One electron on the bare nuclei of aziridine

The 8 nuclei of C₂H₅N are fixed by this idealized Z-matrix, in bohr and degrees:
C1
C2 C1 2.84
N3 C2 2.76 C1 59
H4 C1 2.05 C2 119 N3 −106
H5 C1 2.05 C2 118 N3 105
H6 C2 2.05 C1 118 N3 −105
H7 C2 2.05 C1 119 N3 106
H8 N3 1.93 C1 111 C2 −103
One nonrelativistic electron in ℝ³ has H = −½Δ − Σ Zᵢ/rᵢ in atomic units. We enclose the deepest levels of this ion, C₂H₅N²³⁺.

Bounds are rounded outwards (lower ones down, upper ones up). Percentages come from the printed numbers.

Near a nucleus Z, the other 7 attract by Φ + U₁ + U₂ + …, where the multipole Uₗ has the angular mean square (Mₗrˡ)²/(2l+1), so M₁ is the field. Its 1s level should be near e = −Z²/2 − Φ. Distances are shown rounded, but all sums use them unrounded.
C1: Φ = 6/2.84 + 7/2.76 + 2×1/2.05 + 1/4.21 + 1/4.23 + 1/3.89 ≈ 6.357, so e ≈ −24.357. The fields, 0.92 from N3, 0.74 from C2, 0.24 from H4, 0.24 from H5 and 3 more, combine to M₁ = 1.33; M₂ = 0.376 and M₃ = 0.211.
C2: Φ = 6/2.84 + 7/2.76 + 1/4.23 + 1/4.21 + 2×1/2.05 + 1/3.89 ≈ 6.355, so e ≈ −24.355. The fields, 0.92 from N3, 0.74 from C1, 0.24 from H6, 0.24 from H7 and 3 more, combine to M₁ = 1.33; M₂ = 0.376 and M₃ = 0.211.
N3: Φ = 2×6/2.76 + 2×1/4.12 + 1/4.09 + 1/4.10 + 1/1.93 ≈ 5.841, so e ≈ −30.341. The fields, 0.79 from C1, 0.79 from C2, 0.27 from H8, 0.060 from H5 and 3 more, combine to M₁ = 1.43; M₂ = 0.339 and M₃ = 0.173.

Cutting space into disjoint balls and their exterior, with Neumann conditions, lowers every level. For a nucleus alone in a ball of radius d, the slopes of hydrogen's regular s and p solutions at Zd give floors, in units of Z²: N (d = 0.8) has its first two levels above −0.503×49 and −0.181×49; C (d = 0.9) has its first two levels above −0.504×36 and −0.183×36; H (d = 0.6) has no level under −2.557. In N3's ball the others attract by at most Σ Z/(distance − 0.8) ≈ 2×6/1.96 + 2×1/3.32 + 1/3.29 + 1/3.30 + 1/1.13, which rounds up to 8.3. The exterior's potential is harmonic, so it is lowest on some ball's surface. For each ball, here are that attraction, the floors under its first two levels, and the floor under the potential on its surface.
ball | others | first | second | surface
C1, C2 | 9.6 | −27.8 | −16.2 | −16.3
N3 | 8.3 | −33.0 | −17.2 | −17.1
H8 (the worst H) | 9.9 | −12.5 | – | −11.6
So at most 3 levels lie under ρ = −17.2, set by N3's second level, and the ground energy is at least −33, against −288 for the united atom.

With that count, Temple's lower bound lies about σ²/(−17.2 − e) under the energy of a trial function with variance σ². A plain 1s has σ² ≈ M₁²/Z² + 9M₂²/2Z⁴ + 45M₃²/Z⁶. The factor 1 + Σ Uₗ(1/(lZ²) + r/((l+1)Z)), over l ≤ L, cancels those multipoles and gains about 9M₁²/4Z⁴ + 15M₂²/2Z⁶ + 525M₃²/8Z⁸.
C1: σ² ≈ 1.33²/36 + 0.376²/288 + 0.211²/1037 ≈ 0.050, and with every remainder bounded it is at most 0.050, costing 0.050/7.16 = 0.0070. Polarizing gains 0.0031 + 2.3×10⁻⁵ + 1.7×10⁻⁶, and leaves σ² ≤ 0.00092, 0.00016, 0.00010 for L = 1, 2, 3.
C2: σ² ≈ 1.33²/36 + 0.376²/288 + 0.211²/1037 ≈ 0.050, and with every remainder bounded it is at most 0.050, costing 0.050/7.16 = 0.0070. Polarizing gains 0.0031 + 2.3×10⁻⁵ + 1.7×10⁻⁶, and leaves σ² ≤ 0.00092, 0.00016, 0.00010 for L = 1, 2, 3.
N3: σ² ≈ 1.43²/49 + 0.339²/534 + 0.173²/2614 ≈ 0.042, and with every remainder bounded it is at most 0.042, costing 0.042/13.1 = 0.0032. Polarizing gains 0.0019 + 7.3×10⁻⁶ + 3.4×10⁻⁷, and leaves σ² ≤ 0.00035, 4.6×10⁻⁵, 3.2×10⁻⁵ for L = 1, 2, 3.

Lehmann's method treats the 3 functions together: if (H−λ)(H−ρ) is negative on the span of m of them, m levels lie between λ and ρ. Terms between sites are bounded by Cauchy–Schwarz. This and Ritz's upper bounds take 0.3 s of interval arithmetic. The table has each level's enclosure without polarization, its widths before rounding as L grows, and the best enclosure.
level | near | L=0 | widths at L=1, 2, 3 | best | width/Φ
1 | N3 | [−30.3443, −30.3410] | 3×10⁻⁵, 3×10⁻⁶, 2×10⁻⁶ | [−30.342952, −30.342949] | 5×10⁻⁵%
2 | C1 | [−24.3638, −24.3565] | 0.0003, 0.0002, 0.0003 | [−24.3600, −24.3596] | 0.006%
3 | C2 | [−24.3625, −24.3553] | 0.0003, 0.0002, 0.0003 | [−24.3586, −24.3583] | 0.005%

Only the rounding of the Z-matrix makes Φ differ within {C1, C2}, which symmetry would make equivalent. To more digits C1's e is in [−24.3565937, −24.3565936], so level 2 lies between 0.00300 and 0.00341 below it. The balls' −33 was 8.8% too low.